How much do the electrons of W²⁰⁺ repel?

W²⁰⁺ (xenon-like tungsten) has 54 electrons and a fixed nucleus, with H = Σᵢ(−½∇ᵢ² − 74/rᵢ) + W (continuum, nonrelativistic, atomic units), where W sums 1/rᵢⱼ over 1431 pairs. Bound ⟨W⟩ and ⟨Σ1/rᵢ⟩ in an exact ground state, of energy E.

Bounds are rounded outwards (lower ones down, upper ones up). The gap and percentages come from the printed numbers.

The Hartree–Fock determinant [Kr] 4d¹⁰ 4f⁸ ⁷F gives E ≤ −15133. So for any number t, a lower bound L on H + tW gives, in the ground state, t⟨W⟩ ≥ L − E ≥ L + 15133. Smearing the 54 electrons to Gaussians of width s lowers their repulsion, and their difference from a screening charge (charges q shaped like exp(−r²/a²)) has a positive Coulomb energy. Dropping that square gives Onsager's inequality W ≥ Σᵢu(rᵢ) − D, with u(r) = maxₛ[Σq erf(r/√(a² + s²))/r − 1/(√(2π)s)] and D = ΣΣqq′/√(π(a² + a′²)). That leaves independent electrons, whose lowest levels we add up. At t = 0, (q, a) = (1.7, 0.02), (6.2, 0.057), (16, 0.15), (29.8, 0.4) gives D ≤ 4908.62 (the unrounded sum of self-energies near 57.6, 269, 681, 886 and cross terms near 197, 203, 143, 698, 516, 1259). At a few radii, with one term for each Gaussian and the smeared electron's self-energy last, adding the terms as rounded:

r | best s | u(r) | screened charge 74 − ru
0.01 | 0.014 | 74 + 118 + 120 + 84 − 28 = 368 | 70.3
0.02 | 0.016 | 62 + 114 + 119 + 84 − 25 = 354 | 66.9
0.05 | 0.025 | 33.1 + 92.3 + 114.6 + 83.5 − 16.0 = 307.5 | 58.6
0.1 | 0.040 | 17.0 + 59.4 + 102.0 + 82.0 − 10.0 = 250.4 | 49.0
0.2 | 0.066 | 8.5 + 31.0 + 73.3 + 76.7 − 6.0 = 183.5 | 37.3
0.5 | 0.15 | 3.40 + 12.40 + 31.97 + 53.77 − 2.66 = 98.88 | 24.6
1 | 0.37 | 1.70 + 6.20 + 15.99 + 29.52 − 1.08 = 52.33 | 21.7

Lower bounds on the filled levels of −½∇² − 74/r + u are 1s² −2385.70, 2s² −413.15, 2p⁶ −398.21, 3s² −111.35, 3p⁶ −104.22, 3d¹⁰ −90.65, 4s² −38.18, 4p⁶ −35.08, 4d¹⁰ −29.33, 4f⁸ −21.66, so E ≥ −10494.90 − 4908.62 ≥ −15404. That gap, 271 or 1.8% of the upper bound's size, gets divided by t, so t can't be small, while a large t distorts the atom.

The ground state's kinetic energy is |E| (virial theorem), so rescaling it gives the sharper 2|E| − t⟨W⟩ ≤ 2√(|E||L|). As |E| − √(|E||L|) grows with |E| here, 15133 may stand for |E|. The table shows both versions.

t | L | ⟨W⟩, plain | ⟨W⟩, rescaled
−1 | −20878 | ≤ 5745 | ≤ 5284
−0.95 | −20562 | ≤ 5715 | ≤ 5278
−0.7 | −19045 | ≤ 5589 | ≤ 5268
−0.5 | −17911 | ≤ 5556 | ≤ 5323
−0.3 | −16851 | ≤ 5727 | ≤ 5573
−0.2 | −16349 | ≤ 6080 | ≤ 5963
−0.1 | −15867 | ≤ 7340 | ≤ 7254
0.1 | −14963 | ≥ 1700 | ≥ 1704
0.2 | −14546 | ≥ 2935 | ≥ 2964
0.3 | −14159 | ≥ 3246 | ≥ 3300
0.5 | −13459 | ≥ 3348 | ≥ 3446
0.7 | −12859 | ≥ 3248 | ≥ 3380
1 | −12153 | ≥ 2980 | ≥ 3143

At t = −0.7, with u and D multiplied by 0.3, (q, a) = (1.6, 0.019), (6.1, 0.054), (15.8, 0.13), (30.4, 0.28) gives 0.3D ≤ 1883.57 (the unrounded sum of self-energies near 16.1, 82.5, 230, 395 and cross terms near 57.7, 65.1, 58.7, 232, 220, 527) and, per electron, the lower bounds 1s² −2615.76, 2s² −589.14, 2p⁶ −583.91, 3s² −236.07, 3p⁶ −233.17, 3d¹⁰ −227.73, 4s² −123.86, 4p⁶ −122.28, 4d¹⁰ −119.36, 4f⁸ −115.49, so H + tW ≥ −17160.64 − 1883.57 ≥ −19045. Hence ⟨W⟩ ≤ 2(15133 − √(15133 × 19045))/(−0.7) ≤ 5268.

At t = 0.5, with u and D multiplied by 1.5, (q, a) = (2.2, 0.022), (7.7, 0.071), (18.9, 0.2), (21, 0.71) gives 1.5D ≤ 5372.38 (the unrounded sum of self-energies near 132, 500, 1069, 372 and cross terms near 386, 350, 110, 1161, 384, 911) and, per electron, the lower bounds 1s² −2278.32, 2s² −338.31, 2p⁶ −318.24, 3s² −64.98, 3p⁶ −56.37, 3d¹⁰ −39.89, 4s² −9.63, 4p⁶ −6.67, 4d¹⁰ −1.62, 5s² −0.34, 5p⁶ −0.10, so H + tW ≥ −8086.54 − 5372.38 ≥ −13459. Hence ⟨W⟩ ≥ 2(15133 − √(15133 × 13459))/0.5 ≥ 3446.

So 3446 ≤ ⟨W⟩ ≤ 5268, around the determinant's 4700. The width is 39% of that value and 6.7 times the energy gap, and rescaling removed 17% of the plain interval. The virial theorem also gives 74⟨Σ1/rᵢ⟩ = ⟨W⟩ + 2|E|, so ⟨Σ1/rᵢ⟩ is between (3446 + 30266)/74 ≥ 455 and (5268 + 30808)/74 ≤ 488. The determinant has 2 × 73.5 + 2 × 17.2 + 6 × 17.3 + 2 × 6.7 + 6 × 6.6 + 10 × 6.5 + 2 × 2.9 + 6 × 2.9 + 10 × 2.7 + 8 × 2.4 ≈ 473, subshell by subshell. The ratio of repulsion to nuclear attraction, ⟨W⟩/(⟨W⟩ + 2|E|), lies between 0.100 and 0.149.